Where Temple's bound loses for ¹Σ⁺, ³Σ⁺ and ³Π in FB¹²⁺ at R = 1 bohr

Two electrons move in the continuum around fixed nuclei: F and B are a distance R apart, where R = 1. In atomic units Ĥ = h₁ + h₂ + 1/r₁₂, with h = −∇²/2 − 9/r_F − 5/r_B. Energies omit the nuclear repulsion, 45/1 = 45. The point group is C∞v, of whose rotations about the z axis only multiples of 45° are used to sort the states. In each of the sectors ¹Σ⁺ (totally symmetric), ³Σ⁺ and ³Π (transforming like x), the levels are E₀ ≤ E₁ ≤ …, with each multiplet counted once. How is a trial function's residual spread over kinetic energy, and what does weighting it gain?

Bounds are rounded outwards (lower ones and ρ down, upper ones up), and gaps and percentages come from the printed numbers. Gaps, w and w·m are rounded up, and shares of ‖r‖² down.

Certified lower bounds on the levels of h include −45.544 (1σ), −21.883 (2σ), −15.523 (3σ), −14.990 (1π), −13.868 (4σ), −10.459 (2π) and −7.704 (3π). Their sums bound the levels of Ĥ, as the repulsion is positive. Bazley's projection, 1/r₁₂ ≥ (Q r₁₂ Q)⁻¹ with Q spanned by the pairs of 35 orbitals, restores part of it:

sector | some low configurations without repulsion | Bazley's E₀ ≥ | Bazley's E₁ ≥
¹Σ⁺ | (1σ)² −91.088, 1σ 2σ −67.427, 1σ 3σ −61.067 | −86.203 | −66.303
³Σ⁺ | 1σ 2σ −67.427, 1σ 3σ −61.067, 1σ 4σ −59.412 | −66.321 | −59.289
³Π | 1σ 1π −60.534, 1σ 2π −56.003, 1σ 3π −53.248 | −58.627 | −54.883

For a normalized ψ of K symmetrized correlated Gaussians, λ = ⟨Ĥ⟩ is an upper bound and r = (Ĥ − λ)ψ is the residual. If λ < ρ ≤ E₁, then (Ĥ − E₀)(Ĥ − ρ) ≥ 0, which gives Temple's E₀ ≥ λ − ‖r‖²/(ρ − λ). Even with half its kinetic energy, h is certified to stay above −95. So with T the electrons' kinetic energy and any s > 0, Ĥ + c ≥ (T + s)/2 for c = 190 + s/2. Dividing the product by Ĥ + c discounts the residual's short wavelengths, and gives the weighted bound E₀ ≥ λ − μ(ρ + c)/(ρ − λ) for a certified μ ≥ 2⟨r|(T + s)⁻¹|r⟩. Both norms are rounded up far enough to cover the rounding of λ.

Both norms come from m(t) = ⟨r|exp(−tT)|r⟩, in which kinetic energies above about 1/t are damped: ‖r‖² = m(0), and μ must be at least 2∫exp(−st)m(t)dt over t > 0. That integrand is convex, so trapezoids overestimate it, and any μ ≥ Σ w·m will do. The weight w is exp(−st) times the lengths of the intervals beside t, with 2/s for the unbounded one. Each sector's first table has m for several bases, and that sum for the largest, all rounded up. Its second compares some smaller bases' gaps with their error, estimated by the height δ of their λ above the best one.

¹Σ⁺ has ρ = −66.31, s = 50 and c = 215:

t | m, K = 8 | m, K = 32 | m, K = 128 | w | w·m
0 | 738 | 124 | 32.7 | 1.00×10⁻⁸ | 3.27×10⁻⁷
1×10⁻⁸ | not computed | not computed | 9.46 | 5.00×10⁻⁸ | 4.73×10⁻⁷
5×10⁻⁸ | not computed | not computed | 1.68 | 1.90×10⁻⁷ | 3.20×10⁻⁷
2×10⁻⁷ | not computed | 32.6 | 0.195 | 9.50×10⁻⁷ | 1.86×10⁻⁷
1×10⁻⁶ | not computed | 11.4 | 0.0251 | 4.80×10⁻⁶ | 1.21×10⁻⁷
5×10⁻⁶ | 252 | 3.69 | 0.00660 | 1.90×10⁻⁵ | 1.26×10⁻⁷
2×10⁻⁵ | 98.8 | 0.998 | 0.00306 | 9.50×10⁻⁵ | 2.91×10⁻⁷
0.0001 | 32.9 | 0.223 | 0.00116 | 0.000478 | 5.55×10⁻⁷
0.0005 | 8.83 | 0.0493 | 0.000298 | 0.00186 | 5.55×10⁻⁷
0.002 | 1.99 | 0.0127 | 5.44×10⁻⁵ | 0.00860 | 4.68×10⁻⁷
0.01 | 0.226 | 0.00206 | 4.53×10⁻⁶ | 0.0292 | 1.33×10⁻⁷

The sum is at most 3.56×10⁻⁶. With μ = 3.56×10⁻⁶ and λ = −85.5538895 the gap is 3.56×10⁻⁶·148.69/19.2438895 ≤ 0.0000276, against Temple's 32.7/19.2438895 ≤ 1.70. So E₀ ∈ [−85.5539171, −85.5538895].

K | λ | δ | ‖r‖² | μ | Temple gap/δ | weighted gap/δ
2 | −83.839 | 1.71 | 3310 | 3.66 | 110 | 18
4 | −85.148 | 0.406 | 2250 | 0.927 | 294 | 18
8 | −85.523 | 0.0309 | 738 | 0.0738 | 1243 | 18
16 | −85.5498 | 0.00409 | 458 | 0.0102 | 5820 | 19
32 | −85.55363 | 0.000260 | 124 | 0.000644 | 24783 | 19

³Σ⁺ has ρ = −59.29, s = 50 and c = 215:

t | m, K = 16 | m, K = 64 | m, K = 256 | w | w·m
0 | 461 | 80.4 | 22.3 | 5.00×10⁻⁸ | 1.12×10⁻⁶
5×10⁻⁸ | not computed | not computed | 2.03 | 2.00×10⁻⁷ | 4.06×10⁻⁷
2×10⁻⁷ | not computed | not computed | 0.359 | 9.50×10⁻⁷ | 3.42×10⁻⁷
1×10⁻⁶ | not computed | 8.91 | 0.0922 | 4.80×10⁻⁶ | 4.43×10⁻⁷
5×10⁻⁶ | not computed | 2.82 | 0.0365 | 1.90×10⁻⁵ | 6.94×10⁻⁷
2×10⁻⁵ | 80.6 | 0.967 | 0.0162 | 9.50×10⁻⁵ | 1.54×10⁻⁶
0.0001 | 26.4 | 0.222 | 0.00514 | 0.000478 | 2.46×10⁻⁶
0.0005 | 6.68 | 0.0474 | 0.00129 | 0.00186 | 2.40×10⁻⁶
0.002 | 2.08 | 0.0126 | 0.000305 | 0.00860 | 2.63×10⁻⁶
0.01 | 0.335 | 0.00244 | 3.85×10⁻⁵ | 0.0292 | 1.13×10⁻⁶

The sum is at most 1.32×10⁻⁵. With μ = 1.32×10⁻⁵ and λ = −66.270753 the gap is 1.32×10⁻⁵·155.71/6.980753 ≤ 0.000295, against Temple's 22.3/6.980753 ≤ 3.20. So E₀ ∈ [−66.271048, −66.270753].

K | λ | δ | ‖r‖² | μ | Temple gap/δ | weighted gap/δ
2 | −63.143 | 3.13 | 2050 | 4.22 | 170 | 54
4 | −65.380 | 0.891 | 1510 | 1.42 | 278 | 41
8 | −66.060 | 0.211 | 947 | 0.370 | 663 | 40
16 | −66.233 | 0.0378 | 461 | 0.0698 | 1757 | 41

³Π has ρ = −54.89, s = 50 and c = 215 (its Gaussians also reach ³Φ, which Bazley's bound puts above −50.494):

t | m, K = 16 | m, K = 64 | m, K = 256 | w | w·m
0 | 380 | 60.0 | 25.8 | 2.00×10⁻⁷ | 5.16×10⁻⁶
2×10⁻⁷ | not computed | not computed | 1.34 | 1.00×10⁻⁶ | 1.34×10⁻⁶
1×10⁻⁶ | not computed | 3.60 | 0.290 | 4.80×10⁻⁶ | 1.40×10⁻⁶
5×10⁻⁶ | 123 | 1.40 | 0.0871 | 1.90×10⁻⁵ | 1.66×10⁻⁶
2×10⁻⁵ | 44.1 | 0.556 | 0.0364 | 9.50×10⁻⁵ | 3.46×10⁻⁶
0.0001 | 12.8 | 0.179 | 0.0122 | 0.000478 | 5.84×10⁻⁶
0.0005 | 3.10 | 0.0608 | 0.00363 | 0.00186 | 6.76×10⁻⁶
0.002 | 0.809 | 0.0214 | 0.00107 | 0.00860 | 9.21×10⁻⁶
0.01 | 0.176 | 0.00486 | 0.000187 | 0.0292 | 5.47×10⁻⁶

The sum is at most 4.03×10⁻⁵. With μ = 4.03×10⁻⁵ and λ = −58.53543 the gap is 4.03×10⁻⁵·160.11/3.64543 ≤ 0.00178, against Temple's 25.8/3.64543 ≤ 7.08. So E₀ ∈ [−58.53721, −58.53543].

K | λ | δ | ‖r‖² | μ | Temple gap/δ | weighted gap/δ
2 | −56.734 | 1.80 | 1850 | 2.73 | 557 | 132
4 | −58.040 | 0.495 | 1340 | 0.800 | 859 | 82
8 | −58.414 | 0.121 | 724 | 0.143 | 1698 | 54
16 | −58.518 | 0.0174 | 380 | 0.0324 | 6020 | 82

At most 2.72 m(t) of ‖r‖² can lie at kinetic energies T < 1/t, so the rest lies higher. That share is shown for the largest basis, using a lower bound on its ‖r‖². The table also gives the factors by which the error and the two norms fall as K grows, and the enclosure's width relative to the ionization energy (the ion's ground energy, from a separate trial function, less this level's upper bound: −45.509 + 85.553 = 40.044 for ¹Σ⁺, −45.509 + 66.270 = 20.761 for ³Σ⁺, −45.509 + 58.535 = 13.026 for ³Π).

sector | share of ‖r‖² | K | δ falls by | μ by | ‖r‖² by | width | seconds for the largest basis
¹Σ⁺ | 1 − 2.72·1.68/32.6 ≥ 85% at T > 20000000 | 8 → 32 | 119 | 115 | 6.0 | 0.000069% | 8.3
³Σ⁺ | 1 − 2.72·2.03/22.2 ≥ 75% at T > 20000000 | 4 → 16 | 24 | 20 | 3.3 | 0.0014% | 24
³Π | 1 − 2.72·1.34/25.6 ≥ 85% at T > 5000000 | 4 → 16 | 28 | 25 | 3.5 | 0.014% | 35